Extending a lower bound as orbitals are added: 8 electrons in 6 orbitals of thioacetaldehyde with its C2–S bond stretched to 2.65 Å

Thioacetaldehyde (C₂H₄S, SMILES CC=S, with its heavy atoms numbered from the left), with its C2–S bond stretched from 1.61 to 2.65 Å. Its heavy atoms lie in the xy plane. We keep 8 electrons in 6 localized RHF/6-31G* orbitals, and freeze the other 24. Filled in the mean field: 1 = s(S), 2 = σ(C2–S), 3 = p(S), 4 = pz(S). Empty: 5 = pz(C2), 6 = σ*(C2–S).

Let a_p and b_p remove an up and a down electron from orbital p, and E_pq = a_p†a_q + b_p†b_q. Then H = Σ h_pq E_pq + ½ Σ (pq|rs) (E_pq E_rs − δ_qr E_ps) is defined by these rounded integrals, with h_pq = h_qp and (pq|rs) = (qp|rs) = (rs|pq). Any others are set to zero. That can drop small repulsion integrals, apart from their mean field, which we add to h. With that and the rounding, this H is only a model of the active space. Energies are in millihartree.
h11 = −3506, h22 = −2581, h33 = −2915, h44 = −2905, h55 = −1981, h66 = −2868, h12 = −86, h16 = 108, h23 = 1, h26 = 252, h45 = 90
(11|11) = 525, (11|22) = 259, (11|33) = 469, (11|44) = 465, (11|55) = 192, (11|66) = 446, (22|22) = 578, (22|33) = 249, (22|44) = 251, (22|55) = 497, (22|66) = 337, (33|33) = 462, (33|44) = 408, (33|55) = 189, (33|66) = 394, (44|44) = 455, (44|55) = 194, (44|66) = 392, (55|55) = 597, (55|66) = 265, (66|66) = 436
(12|12) = 12, (13|13) = 102, (14|14) = 101, (15|15) = 2, (16|16) = 90, (23|23) = 4, (24|24) = 5, (25|25) = 59, (26|26) = 78, (34|34) = 25, (36|36) = 23, (45|45) = 7, (46|46) = 23, (56|56) = 9
(11|12) = −2, (11|16) = 7, (11|26) = −80, (11|45) = −32, (22|12) = 13, (22|16) = −53, (22|26) = 112, (22|45) = 24, (33|12) = 2, (33|16) = −5, (33|26) = −64, (33|45) = −25, (44|12) = 2, (44|16) = −6, (44|26) = −62, (44|45) = −30, (55|12) = 3, (55|16) = −36, (55|26) = 120, (55|45) = 36, (66|12) = 6, (66|16) = −13, (66|26) = −40, (66|45) = −16
(12|16) = −31, (12|26) = −4, (13|36) = −5, (14|15) = −12, (14|24) = 2, (14|25) = 7, (14|46) = −6, (15|25) = −3, (16|26) = −6, (16|45) = −5, (23|36) = −9, (24|25) = 9, (24|46) = −9, (24|56) = 4, (25|56) = 22, (26|45) = 18, (34|35) = −3, (46|56) = −2

We have numbered the empty orbitals roughly in order of falling occupation, from a preliminary diagonalization of the whole active space. We begin with orbitals 1 to 5, dropping every term of H that has another, and then bring back orbital 6. H, E₀, the operators and the sums over orbitals always refer to the orbitals kept so far.

E₀ is the lowest energy of this finite-basis H for 8 electrons with total spin 0. ⟨H⟩ is linear in the moments γ_pq = ⟨E_pq⟩ and Γ(pq|rs) = ⟨E_pq E_rs⟩ − δ_qr γ_ps, the spin-free one- and two-electron reduced density matrices (RDMs). As H is real, we can take the state to be real, with γ_pq = γ_qp and Γ(pq|rs) = Γ(rs|pq) = Γ(qp|sr). Minimizing ⟨H⟩ over all values of the moments that meet a chosen set of necessary conditions is a semidefinite program, and gives a lower bound (the variational 2-RDM method, or bootstrap).

Our operators are the excitations E_pq, the triplet excitations M_pq = √6 b_p†a_q, the singlet pairs S_pq = b_q a_p + b_p a_q, the triplet pairs T_pq = √6 a_q a_p, the hole pairs S† and T†, and c_p = √2 a_p and c†. The square roots only clear fractions. Averaging a state over all directions of its spin leaves γ and Γ unchanged, so we always do so, for trial states too. Then γ and Γ determine the averages of our operators' products. Normal ordering gives
⟨E_pq†E_rs⟩ = δ_pr γ_qs + Γ(qp|rs)
⟨M_pq†M_rs⟩ = 3δ_pr γ_qs − Γ(qp|rs) − 2Γ(qs|rp)
⟨T_pq†T_rs⟩ = Γ(pr|qs) − Γ(ps|qr)
For holes, add 2δ_pq w_rs + 2δ_rs w_pq − δ_ps w_rq − δ_rq w_ps to each Γ(pq|rs), where w = δ − γ.

The N-representability conditions that we impose are:
- Sum rules, two for the number of electrons and one for the total spin: Σ γ_pp = 8, Σ_r Γ(pq|rr) = 7γ_pq and Σ_r Γ(pr|rq) = −2γ_pq.
- Box bounds: 0 ≤ γ_pp ≤ 2, 0 ≤ Γ(pp|qq) ≤ 4, and any other γ is within ±1 and Γ within ±2.
- ⟨A†A⟩ ≥ 0 for each single operator A above.
- The square O†O has ⟨O†O⟩ ≥ 0 for every real combination O of the operators in a chosen basis, so that their moment matrix ⟨A†B⟩ is positive semidefinite. It has a block for each type of operator, and the constant 1 counts as type E. Complete blocks give the P (S, T), Q (S†, T†) and G (E, M) conditions. With only two holes, as at the start, Q alone would already be exact.

This H is small enough to diagonalize, so we do that first. To make a trial state, we take the main kets of the exact lowest state, and optimize and round their amplitudes. This trial state, which we don't normalize, gives an upper bound. In its kets, pq creates the singlet pair a_p†b_q† + a_q†b_p†, and pp creates a_p†b_p†.
ψ = 500|11 22 33 44⟩ − 59|11 33 44 55⟩ − 5|12 33 44 55⟩ − 3|11 22 33 55⟩
Its energy is U ≈ −13895.054, and its correlation energy, counted from its first ket, is 7.1. The orbitals hold 2.00, 1.97, 2.00, 2.00 and 0.03 electrons. By the gap we mean U minus the lower bound, and by a gain or loss a rise or fall of the lower bound. We also solve with complete blocks beforehand, and use that bound and E₀ to judge our progress and decide when to stop.

We start with these operators in the basis:
Complete blocks: S†, T†
The bound is then −13895.060.

At each step we look for single operators or small groups that would rule out the current minimizer, and shortlist them, mainly by cheap estimates that use ψ. We try each candidate by solving again, and keep the one that raises the bound most per operator. Those that we show or work through are picked afterwards: the winner, and a sample that favours large gains and violations. Choices are made before rounding, and ties or very near ties are broken arbitrarily. Gains, losses and computed bounds follow from the rounded gaps, so a very small gain or loss shows as zero. Moments, matrix entries, weights and other diagnostics are each rounded from unrounded values, so they can disagree in the last digits, or show as zero when small. Numbers are computed in floating point unless they are called proved. Proved bounds are rounded outwards, and the windows between them come from the printed numbers, as do percentages. By the minimizer we mean the optimal moments, taken near their analytic centre if they aren't unique.

We add nothing here, and accept this gap against the 0.006 that complete blocks would leave. We try removing each operator in turn, and drop T13†, T23†, T34† and T35†, which add little. The gap is then 0.006.

The sum-of-squares certificate for the conditions that we chose, rounded to rational numbers and verified in exact arithmetic, proves E₀ ≥ −13895.061.

With the trial state, we have proved −13895.061 ≤ E₀ ≤ −13895.053, a window of 0.008, or 0.11% of ψ's correlation energy. Our earlier diagonalization gave E₀ ≈ −13895.060, so the lower bound is off by 0.001 and the upper by 0.007.

Now bring back orbital 6, σ*(C2–S). That can lower E₀, so the last lower bound need not hold.

As before, we first diagonalize H, solve with complete blocks, and make a trial state:
ψ = 50|11 22 33 44⟩ + 18|11 22 33 45⟩ − 16|11 26 33 45⟩ − 6|11 25 33 46⟩ − 5|11 26 33 44⟩ − 5|11 33 44 55⟩ − 5|11 33 44 66⟩ − 4|11 22 33 66⟩ − 3|11 22 44 66⟩ − 3|11 33 45 66⟩ − 3|22 33 44 66⟩ − 2|11 22 33 55⟩ + 2|11 33 55 66⟩ − |12 33 44 66⟩ + |16 22 33 45⟩
Its energy is U ≈ −13930.178, and its correlation energy, counted from its first ket, is 42. The orbitals hold 1.99, 1.76, 2.00, 1.63, 0.37 and 0.24 electrons, each rounded separately.

With the basis that we have, the bound is −17724.

The dual solution is a certificate: it writes ⟨H⟩ as the bound plus nonnegative terms, such as weighted squares. A term's slack is its value in ψ, so the slacks add up to the gap and show where the bound, or ψ, falls short. In a tight certificate, an operator's square can therefore have a large weight only if the operator nearly annihilates ψ. A certificate's split into squares isn't unique, so squares that we quote in different places can come from different splits.

No operator in the basis acts on the new orbital yet. So for as long as box bounds account for over 30% of the gap, we try whole classes of operators that do, and keep the class that gains most per operator if it closes at least a fifth of the gap. The gap is 3794.
Slack in each block or other part of the certificate, leaving out any that rounds to zero: box bounds 3539, single operators 181, S† 45, T† 29.
Terms with most slack, taking at most one from each block: 315(2 + Γ(26|55)) has 570; 309(2 + Γ(22|26)) has 510; 85(2 − Γ(11|26)) has 221.
The off-diagonal moments that lower the minimizer's energy most, relative to ψ, are Γ(26|55) = −2 (−0.19 in ψ; coefficient 240 in ⟨H⟩, counting every term with this moment), Γ(11|26) = 2 (−0.60 in ψ; coefficient −160 in ⟨H⟩), Γ(22|26) = −2 (−0.35 in ψ; coefficient 224 in ⟨H⟩) and Γ(26|33) = 2 (−0.60 in ψ; coefficient −128 in ⟨H⟩).
add | gain
E16, E26, E36, E46, E56 | 38
E16, E26, E36, E46, E56, E61, E62, E63, E64, E65, E66 | 533
E61, E62, E63, E64, E65 | 1
M16, M26, M36, M46, M56 | 73
M16, M26, M36, M46, M56, M61, M62, M63, M64, M65, M66 | 668
M61, M62, M63, M64, M65 | 163
S16, S26, S36, S46, S56, S66 | 117
S16†, S26†, S36†, S46†, S56†, S66† | 2325
T16, T26, T36, T46, T56 | 0
T16†, T26†, T36†, T46†, T56† | 175
We keep S16†, S26†, S36†, S46†, S56† and S66†.

The gap is 1469.
Slack by part: box bounds 1159, single operators 72, S† 201, T† 37.
Terms with most slack: 294(2 + Γ(26|55)) has 532; the square of S66† + 0.56 S22† + 0.21 S16† + 0.13 S11† + … with weight 48 has 125; 57(2 − Γ(16|22)) has 113.
Off the diagonal, the energy is lowered most by Γ(26|55) = −2 (−0.19 in ψ; coefficient 240 in ⟨H⟩), Γ(26|33) = 2 (−0.60 in ψ; coefficient −128 in ⟨H⟩) and Γ(26|44) = 2 (−0.41 in ψ; coefficient −124 in ⟨H⟩).
add | gain
E16, E26, E36, E46, E56 | 48
E16, E26, E36, E46, E56, E61, E62, E63, E64, E65, E66 | 57
E61, E62, E63, E64, E65 | 40
M16, M26, M36, M46, M56 | 43
M16, M26, M36, M46, M56, M61, M62, M63, M64, M65, M66 | 52
M61, M62, M63, M64, M65 | 12
S16, S26, S36, S46, S56, S66 | 0
T16, T26, T36, T46, T56 | 36
T16†, T26†, T36†, T46†, T56† | 869
We keep T16†, T26†, T36†, T46† and T56†.

Step 1. The gap is 600. We try 12 candidates.
Slack by part: box bounds 94, single operators 22, S† 188, T† 296.
Off the diagonal, the energy is lowered most by Γ(26|55) = −2 (−0.19 in ψ; coefficient 240 in ⟨H⟩), γ26 = −0.73 (−0.30 in ψ; coefficient 504 in ⟨H⟩), Γ(26|33) = 0.42 (−0.60 in ψ; coefficient −128 in ⟨H⟩) and Γ(22|26) = −0.64 (−0.35 in ψ; coefficient 224 in ⟨H⟩).
As a check, we then solve for each operator not yet in block T†, with these gains: T13† → 27; T23† → 177; T34† → 0; T35† → 0.
The best of these is also the best of our candidates. We keep T23†, which puts a triplet pair into σ(C2–S) and p(S). Since T23† puts an electron into the nearly full p(S), it nearly annihilates ψ, and its square averages to about 0 there. The new certificate has T23† in the square of T36† + 0.67 T23†, with weight 67, and its cross terms with T23† supply 269 of the coefficient 504 of γ26 in ⟨H⟩.

If a square averages to −v at the minimizer, forcing it up to zero should raise the bound by about kv²/2, where k is its stiffness. A new operator often gains more than that, since it allows other squares too. One extra solve gives the stiffness of every square: 1/k = gᵀ(∇²Φ)⁻¹g, where g is the gradient of that average with respect to the independent moments, and Φ = −μ Σ log det is the interior-point solver's barrier, summed over the blocks and scalar inequalities, at the central path's point with μ = gap/200.

Step 2. The gap is 423. We try 13 candidates, and show 9.
(a) The minimizer has Γ(25|64) = 0.65 (−0.02 in ψ; coefficient 0 in ⟨H⟩) and Γ(55|66) = 1.31 (0.20 in ψ). For A = M24 and B = M56,
⟨A†A⟩ = 3γ44 − 2Γ(22|44) − Γ(24|42) = 0.08
⟨A†B⟩ = −Γ(24|65) − 2Γ(25|64) = −1.95, ⟨B†B⟩ = 3γ66 − 2Γ(55|66) − Γ(56|65) = 0
So O = A + B has ⟨O†O⟩ = −3.8, against 0.82 in ψ.
Adding M24 and M56 would give the enlarged matrix the lowest eigenvalue −1.9, whose eigenvector's square has stiffness 8.4, which suggests a gain of 15. They gain 6. The new minimizer satisfies this square mainly by moving Γ(25|64) from 0.65 to 0.01.
(b) The minimizer has γ66 = 0.67 (0.24 in ψ) and γ16 = 0.17 (0.02 in ψ; coefficient 216 in ⟨H⟩). For A = T13† and B = T36†,
⟨A†A⟩ = 6 − 3γ11 − 3γ33 + Γ(11|33) − Γ(13|31) = 0
⟨A†B⟩ = 3γ16 + Γ(13|36) − Γ(16|33) = 0.94, ⟨B†B⟩ = 6 − 3γ33 − 3γ66 + Γ(33|66) − Γ(36|63) = 0.00
So O = A − B has ⟨O†O⟩ = −1.9, against 0 in ψ.
Adding T13† would give eigenvalue −0.95 and stiffness 22, so we expect 10. It gains 10.
(c) The minimizer has Γ(55|66) = 1.31 (0.20 in ψ) and Γ(26|55) = −0.93 (−0.19 in ψ; coefficient 240 in ⟨H⟩). For A = E55, B = E66, C = E26 and D = E62,
⟨A†A⟩ = γ55 + Γ(55|55) = 0.90
⟨A†B⟩ = Γ(55|66) = 1.31, ⟨B†B⟩ = γ66 + Γ(66|66) = 0.76
⟨A†C⟩ = Γ(26|55) = −0.93, ⟨B†C⟩ = Γ(26|66) = 0.32, ⟨C†C⟩ = γ66 + Γ(26|62) = 1.16
⟨A†D⟩ = Γ(26|55) = −0.93, ⟨B†D⟩ = γ26 + Γ(26|66) = 0.02, ⟨C†D⟩ = Γ(26|26) = −0.28, ⟨D†D⟩ = γ22 + Γ(26|62) = 1.84
So O = A − 0.8B + 0.6C + 0.4D has ⟨O†O⟩ = −2.3, against 0.33 in ψ.
Adding E26, E55, E62 and E66 would give eigenvalue −1.1 and stiffness 140, so we expect 85. They gain 91.
Gains from other candidates: E25 and E64 → 15; E26, E55 and E66 → 59; E46, E52, E56 and E65 → 30; M26 and M54 → 13; M42, M46 and M65 → 6; M45, M62 and M66 → 20.
We keep E26, E55, E62 and E66. The new certificate has E62 in the square of E55 + 0.66 E26 + 0.57 E62 − 0.46 E66, with weight 80, and its cross terms with E62 supply 91 of the coefficient 240 of Γ(26|55) in ⟨H⟩.

Step 3. The gap is 332. We try 25 candidates, and show 7.
(a) The minimizer has Γ(22|66) = 1.63 (0.24 in ψ) and Γ(55|66) = 1.13 (0.20 in ψ). For A = E22, B = E26, C = E66 and D = E55,
⟨A†A⟩ = γ22 + Γ(22|22) = 1.57
⟨A†B⟩ = γ26 + Γ(22|26) = −0.95, ⟨B†B⟩ = γ66 + Γ(26|62) = 1.10
⟨A†C⟩ = Γ(22|66) = 1.63, ⟨B†C⟩ = Γ(26|66) = 0.03, ⟨C†C⟩ = γ66 + Γ(66|66) = 2.07
⟨A†D⟩ = Γ(22|55) = 0.26, ⟨B†D⟩ = Γ(26|55) = −0.63, ⟨C†D⟩ = Γ(55|66) = 1.13, ⟨D†D⟩ = γ55 + Γ(55|55) = 1.30
So O = A + 0.9B − 0.9C + 0.7D has ⟨O†O⟩ = −1.8, against 2.6 in ψ.
Adding E22 would give eigenvalue −0.72 and stiffness 400, so we expect 104. It gains 86.
(b) The minimizer has Γ(25|46) = 0.95 (0.09 in ψ; coefficient 0 in ⟨H⟩) and γ44 = 0.95 (1.63 in ψ). For A = M54, B = M26 and C = M55,
⟨A†A⟩ = 3γ44 − 2Γ(44|55) − Γ(45|54) = 0
⟨A†B⟩ = −2Γ(25|46) − Γ(26|45) = −1.27, ⟨B†B⟩ = 3γ66 − 2Γ(22|66) − Γ(26|62) = 0.65
⟨A†C⟩ = 3γ45 − 3Γ(45|55) = 1.90, ⟨B†C⟩ = −2Γ(25|56) − Γ(26|55) = 0.16, ⟨C†C⟩ = 3γ55 − 3Γ(55|55) = 1.81
So O = A + 0.6B − 0.6C has ⟨O†O⟩ = −3.0, against 2.9 in ψ.
Adding M26, M54 and M55 would give eigenvalue −1.8 and stiffness 14, so we expect 23. They gain 9.
Gains from other candidates: E12 → 4; M22 and M62 → 11; M42, M46 and M65 → 7; T13† → 7; T34† → 0.
We keep E22, which counts the electrons in σ(C2–S).

Step 4. The gap is 245.6. We try 26 candidates.
Off the diagonal, the energy is lowered most by Γ(16|61) = −1.31 (−0.24 in ψ; coefficient 90 in ⟨H⟩), γ45 = 0.03 (0.49 in ψ; coefficient 180 in ⟨H⟩) and Γ(26|55) = −0.49 (−0.19 in ψ; coefficient 240 in ⟨H⟩).
As a check, we then solve for each operator not yet in block E, with these gains: the constant → 112.5; E11 → 83.6; E12 → 1.4; E13 → 0.0; E14 → 0.0; E15 → 0.0; E16 → 4.4; E21 → 0.7; E23 → 0.0; E24 → 0.0; E25 → 0.0; E31 → 0.0; E32 → 0.0; E33 → 36.1; E34 → 0.0; E35 → 0.0; E36 → 0.0; E41 → 0.0; E42 → 0.0; E43 → 0.0; E44 → 46.9; E45 → 11.8; E46 → 0.0; E51 → 0.0; E52 → 0.0; E53 → 0.0; E54 → 12.8; E56 → 0.0; E61 → 3.2; E63 → 0.0; E64 → 0.0; E65 → 0.0.
And for each not yet in block T†: T13† → 4.6; T34† → 0.0; T35† → 0.0.
The best of these is also the best of our candidates. We keep the constant.

Step 5. The gap is 133.1. We try 23 candidates, and show 8.
Slack by part: single operators 1, E 9, S† 87, T† 36.
(a) The minimizer has γ66 = 0.72 (0.24 in ψ) and γ16 = 0.19 (0.02 in ψ; coefficient 216 in ⟨H⟩). For A = T13† and B = T36†,
⟨A†A⟩ = 6 − 3γ11 − 3γ33 + Γ(11|33) − Γ(13|31) = 0
⟨A†B⟩ = 3γ16 + Γ(13|36) − Γ(16|33) = 1.02, ⟨B†B⟩ = 6 − 3γ33 − 3γ66 + Γ(33|66) − Γ(36|63) = 0
So O = A − B has ⟨O†O⟩ = −2.0, against 0 in ψ.
Adding T13† would give eigenvalue −1.1 and stiffness 18, so we expect 11. It gains 10.3.
(b) The minimizer has Γ(45|55) = −0.76 (−0.02 in ψ; coefficient 72 in ⟨H⟩), Γ(26|55) = −0.48 (−0.19 in ψ; coefficient 240 in ⟨H⟩), γ55 = 0.56, γ66 = 0.72, Γ(26|54) = −0.30, Γ(26|62) = −0.03, Γ(45|54) = 0.56 and Γ(55|55) = 0.09. For O = E55 + 0.7 E26 + 0.7 E45,
⟨O†O⟩ = [γ55 + Γ(55|55)] + 0.49[γ66 + Γ(26|62)] + 0.49[γ55 + Γ(45|54)] + 1.4Γ(26|55) + 1.4Γ(45|55) + 0.98Γ(26|54) = 0.65 + 0.34 + 0.55 − 0.67 − 1.06 − 0.29 = −0.48, against 0.60 in ψ.
Adding E45 would give eigenvalue −0.38 and stiffness 400, so we expect 29. It gains 59.0.
(c) The minimizer has Γ(12|55) = 0.225 (0.01 in ψ; coefficient 6 in ⟨H⟩), γ22 = 1.648 (1.76 in ψ), Γ(12|21) = −1.607 and Γ(12|62) = 0. For O = E12 − 0.5 E55 − 0.3 E26,
⟨O†O⟩ = [γ22 + Γ(12|21)] + 0.25[γ55 + Γ(55|55)] + 0.09[γ66 + Γ(26|62)] − Γ(12|55) − 0.6Γ(12|62) + 0.3Γ(26|55) = 0.041 + 0.163 + 0.062 − 0.225 + 0.000 − 0.144 = −0.103, against 0.066 in ψ.
Adding E12 would give eigenvalue −0.090 and stiffness 690, so we expect 2.8. It gains 5.4.
Gains from other candidates: E54 → 26.6; E61 → 10.0; M33, M45 and M55 → 25.5; M45 and M66 → 15.4; T34† and T35† → 4.6.
We keep E45, which moves an electron from pz(C2) to pz(S).

Step 6. The gap is 74.1. We try 22 candidates, and show 7.
Slack by part: single operators 3, E 9, S† 41, T† 21.
Terms with most slack: the square of S16† + 0.98 S26† + 0.68 S22† + 0.52 S11† + … with weight 21 has 23; the square of T15† + 0.23 T56† − 0.15 T24† + 0.04 T14† + … with weight 80 has 16; the square of E55 + 0.76 E22 + 0.66 E26 − 1.45 + … with weight 195 has 7.
Off the diagonal, the energy is lowered most by γ45 = 0.12 (0.49 in ψ; coefficient 180 in ⟨H⟩), Γ(16|55) = 0.74 (0.02 in ψ; coefficient −72 in ⟨H⟩) and Γ(16|22) = 0.45 (0.03 in ψ; coefficient −106 in ⟨H⟩).
add | lowest eigenvector of the enlarged matrix | eigenvalue −v | eigenvector's square in ψ | k | kv²/2 | gain
E16 | 0.7 E16 − 0.6 E55 − 0.1 E26 + 0.1 E66 + … | −0.53 | 0.10 | 130 | 18 | 24.7
E16, E33 | 0.7 E16 − 0.5 E55 + 0.4 E33 − 0.3 E22 + … | −0.82 | 0.027 | 74 | 25 | 25.8
E54 | 0.8 E26 + 0.4 E55 − 0.3 E66 + 0.3 E54 + … | −0.13 | 0.084 | 270 | 2.3 | 7.4
M56, M65 | 0.7 M56 − 0.7 M65 | −2.2 | 0.52 | 3.0 | 7.3 | 2.8
S26, S55 | 0.8 S55 + 0.6 S26 | −0.69 | 0.20 | 91 | 22 | 9.1
S55, S66 | 0.7 S55 + 0.7 S66 | −1.7 | 0.09 | 6.8 | 10 | 3.7
T13† | 0.7 T13† − 0.7 T36† + 0.2 T23† + … | −1.5 | 0 | 16 | 18 | 20.7
We keep E16, which moves an electron from σ*(C2–S) to s(S). Since E16 puts an electron into the nearly full s(S), it nearly annihilates ψ, and its square averages to only 0.0068 there. The new certificate has E16 in the square of E55 + 0.7 E26 − 0.21 E16 − 1.28 + …, with weight 161, and its cross terms with E16 supply −66 of the coefficient −72 of Γ(16|55) in ⟨H⟩.

Step 7. The gap is 49.4. We try 22 candidates, and show 7.
Terms with most slack: the square of S26† + 0.74 S22† − 0.67 S12† + 0.64 S55† + … with weight 17 has 22; the square of E55 + 0.75 E22 + 0.66 E26 − 1.41 + … with weight 186 has 7.
add | eigenvector | −v | in ψ | k | kv²/2 | gain
E25, E56 | 0.8 E25 + 0.6 E56 | −0.40 | 0.14 | 140 | 11 | 6.9
E33 | 0.6 E33 − 0.5 E55 − 0.4 E22 − 0.4 E45 + … | −0.057 | 0.021 | 230 | 0.4 | 1.1
E54 | 0.7 E26 + 0.4 E55 − 0.4 E66 + 0.3 E54 + … | −0.12 | 0.084 | 330 | 2.4 | 8.2
M25, M56 | 0.7 M56 − 0.7 M25 | −0.92 | 0.40 | 27 | 11 | 5.0
S26, S55 | 0.8 S55 + 0.6 S26 | −0.70 | 0.19 | 100 | 25 | 9.7
S55, S66 | 0.7 S55 + 0.7 S66 | −1.7 | 0.09 | 8.4 | 12 | 4.9
T13† | 0.7 T13† − 0.4 T23† − 0.4 T36† − 0.4 T12† + … | −0.075 | 0 | 0.34 | <0.1 | 0.3
We keep E54, which moves an electron from pz(S) to pz(C2). The new certificate has E54 in the square of E55 + 0.74 E26 + 0.72 E22 + 0.08 E54 − 1.34 + …, with weight 168, and its cross terms with E54 supply 19 of the coefficient 48 of Γ(22|45) in ⟨H⟩.

In tables, O combines the new operators, and perhaps some already in the basis, so that its square has a negative average at the minimizer.

Steps 8 to 10, showing only what we keep:
step | gap | add | O | ⟨O†O⟩ | in ψ | gain
8 | 41.2 | S26, S55 | S55 + 0.8 S26 | −1.4 | 0.31 | 11.8
9 | 29.39 | S22 | S55 + 0.7 S26 + 0.4 S22 | −0.45 | 0.15 | 5.94
10 | 23.45 | E61 | E16 + 0.1 E45 + 0.1 E66 + 0.07 E61 − 0.05 E22 | −0.0028 | 0.0063 | 1.05

With 25 operators added, the gap is 22.40. We stop here to keep the program small. We try removing each operator in turn, and drop E66, which adds little. The gap is then 22.68.

The sum-of-squares certificate for the conditions that we chose, rounded to rational numbers and verified in exact arithmetic, proves E₀ ≥ −13952.86. These are some of its main squares:
weight | operator | slack
183 | E55 + 0.88 E22 + 0.72 E26 − 1.73 + … | 4.6
161 | S11† + 0.16 S33† + 0.16 S44† + 0.12 S66† + … | 0.5
29 | S46† − 0.72 S24† − 0.12 S25† − 0.05 S56† | 0.9
22 | S55 + 0.55 S26 + 0.26 S22 | 1.1
7.8 | T46† + 0.96 T25† + 0.49 T56† − 0.31 T24† | 1.6
To see why S11† and S66† go together, note that S11†|22 33 44 66⟩ = S66†|11 22 33 44⟩. These kets have amplitudes −3 and 50 in ψ, so they cancel in S11† + 0.06 S66†. Its square averages to 0.0024 in ψ, against 0.0088 for S11† alone.
Note that T46†|11 22 33 45⟩ = −T56†|11 22 33 44⟩. These kets have amplitudes 18 and 50 in ψ, so they cancel in T46† + 0.36 T56†. Its square averages to 0.42 in ψ, against 0.86 for T46† alone.

With the trial state, we have proved −13952.86 ≤ E₀ ≤ −13930.17, a window of 22.69, or 54% of ψ's correlation energy. Our earlier diagonalization gave E₀ ≈ −13931.23, so the lower bound is off by 21.63 and the upper by 1.06.

Here is a summary, with the gaps that complete blocks would leave, alone and with the T1 and T2 conditions (⟨O†O + OO†⟩ ≥ 0 for every cubic O):
orbitals | operators kept | gap | with P, Q and G | with T1 and T2 too
5 | 21 | 0.006 | 0.006 | 0.006
6 | 45 | 22.68 | 11.73 | 2.505